Hydrogen in a lens-shaped cavity and an electric field

Hard paraboloids keep an electron to r + z < 2 and r − z < 6, with H = −½∇² − 1/r + 0.05z, in atomic units. Enclose E, the lowest level with L_z = 2, in the 3D continuum.

Bounds are rounded outwards (lower ones down, upper ones up), as are the least and greatest ratios before they are added. Gaps come from the printed numbers.

The cavity runs from z = −3 to 1, so the free atom gives E ≥ −1/18 − 0.15.

With ξ = r + z, η = r − z and ψ = (x + iy)² f(ξ)g(η), r(H − ε)ψ/ψ = α(ξ) + β(η) − 1, where
  αf = −ξf″ − 3f′ + (0.0125ξ² − ½εξ)f,
  βg = −ηg″ − 3g′ + (−0.0125η² − ½εη)g.
For positive f and g that vanish at the wall, min α + min β ≥ 1 proves E ≥ ε, and max α + max β ≤ 1 proves E ≤ ε, since (H − ε)ψ/ψ then has one sign (Barta). Put ξ = 2t in f and η = 6t in g, with derivatives in t from now on. When a quotient's numerator and denominator are expanded in t^j(1 − t)^(n − j), it is a weighted mean of the ratios of their coefficients.

At ε = 1.5:
  αf = −½t f″ − 1.5f′ − (1.5t − 0.05t²)f, and a finite α needs f″(1) = −3f′(1),
  f = (1 − t)(6 − 5t + t²) = 6 − 11t + 6t² − t³,
  α = (16.5 − 16.5t + 7.8t² − 1.75t³ + 0.05t⁴)/(6 − 5t + t²),
  with ratios 16.5/6 ≈ 2.750, 49.5/19 ≈ 2.605, 57.3/22 ≈ 2.605, 30.35/11 ≈ 2.759, 6.1/2 ≈ 3.050.
  6βg = −t g″ − 3g′ − (27t + 2.7t²)g, and a finite β needs g″(1) = −3g′(1),
  g = (1 − t)(1 + 3t + t² − 4t³ + t⁴) = 1 + 2t − 2t² − 5t³ + 5t⁴ − t⁵,
  β = (−6 − 17t + 1.3t² − 70.1t³ + 105.3t⁴ − 16.2t⁵ − 2.7t⁶)/[6(1 + 3t + t² − 4t³ + t⁴)],
  with ratios −6/6 ≈ −1.000, −53/54 ≈ −0.981, −173.7/186 ≈ −0.934, −354.9/300 ≈ −1.183, −357.2/240 ≈ −1.488, −131.7/90 ≈ −1.463, −5.4/12 ≈ −0.450.
Since 2.60 − 1.49 > 1, E ≥ 1.5.

At ε = 1.9:
  αf = −½t f″ − 1.5f′ − (1.9t − 0.05t²)f,
  f = (1 − t)(6 − 4t − t² + t³) = 6 − 10t + 3t² + 2t³ − t⁴,
  α = (15 − 8.4t − 4.1t² + 1.7t³ − 1.95t⁴ + 0.05t⁵)/(6 − 4t − t² + t³),
  with ratios 15/6 ≈ 2.500, 66.6/26 ≈ 2.562, 112.3/43 ≈ 2.612, 89/34 ≈ 2.618, 30.55/13 ≈ 2.350, 2.3/2 ≈ 1.150.
  3βg = −0.5t g″ − 1.5g′ − (17.1t + 1.35t²)g,
  g = (1 − t)(1 + 5t + 6t² − 4t³ − 9t⁴ + 5t⁵) = 1 + 4t + t² − 10t³ − 5t⁴ + 14t⁵ − 5t⁶,
  β = (−6 − 27.1t − 21.85t² + 15.65t³ − 59.7t⁴ + 159.3t⁵ − 73.35t⁶ − 6.75t⁷)/[3(1 + 5t + 6t² − 4t³ − 9t⁴ + 5t⁵)],
  with ratios −6/3 ≈ −2.000, −69.1/36 ≈ −1.919, −310.45/171 ≈ −1.815, −710.1/408 ≈ −1.740, −967.6/510 ≈ −1.897, −676.9/330 ≈ −2.051, −185.1/102 ≈ −1.815, −19.8/12 ≈ −1.650.
Since 2.62 − 1.65 < 1, E ≤ 1.9.

Polynomials fitted to flatten α and β do better, and are checked exactly. Numerical solutions guide the fits and each ε. The ranges are taken at ε ≈ E, and gaps are relative to the rise 1.78 above the free level. Degree 2 gave no enclosure.
degree | range of α | range of β | lower | upper | relative gap | seconds
3 | 0.25 | 0.94 | 1.5 | 2.6 | 0.62 | 0.2
4 | 0.058 | 0.76 | 1.57 | 2.12 | 0.31 | 0.2
6 | 3.7e-4 | 0.040 | 1.719 | 1.740 | 0.012 | 0.1
8 | 1.2e-6 | 6.8e-4 | 1.72917 | 1.72951 | 1.9e-4 | 0.2
11 | 1.2e-10 | 5.6e-6 | 1.7293412 | 1.7293440 | 1.6e-6 | 0.2
15 | 1.0e-14 | 5.0e-10 | 1.72934258893 | 1.72934258918 | 1.4e-10 | 0.3
α and β approach the separation constants 2.583 and −1.583 (uncertified).

Varying the coefficient of z:
coefficient of z | lower | upper
−0.05 | 1.863907 | 1.863908
0 | 1.796999 | 1.797000
0.05 | 1.729342 | 1.729343
0.1 | 1.660950 | 1.660951
E is concave in that coefficient, so at 0.05 the chords give −1.368 ≤ ⟨z⟩ ≤ −1.353.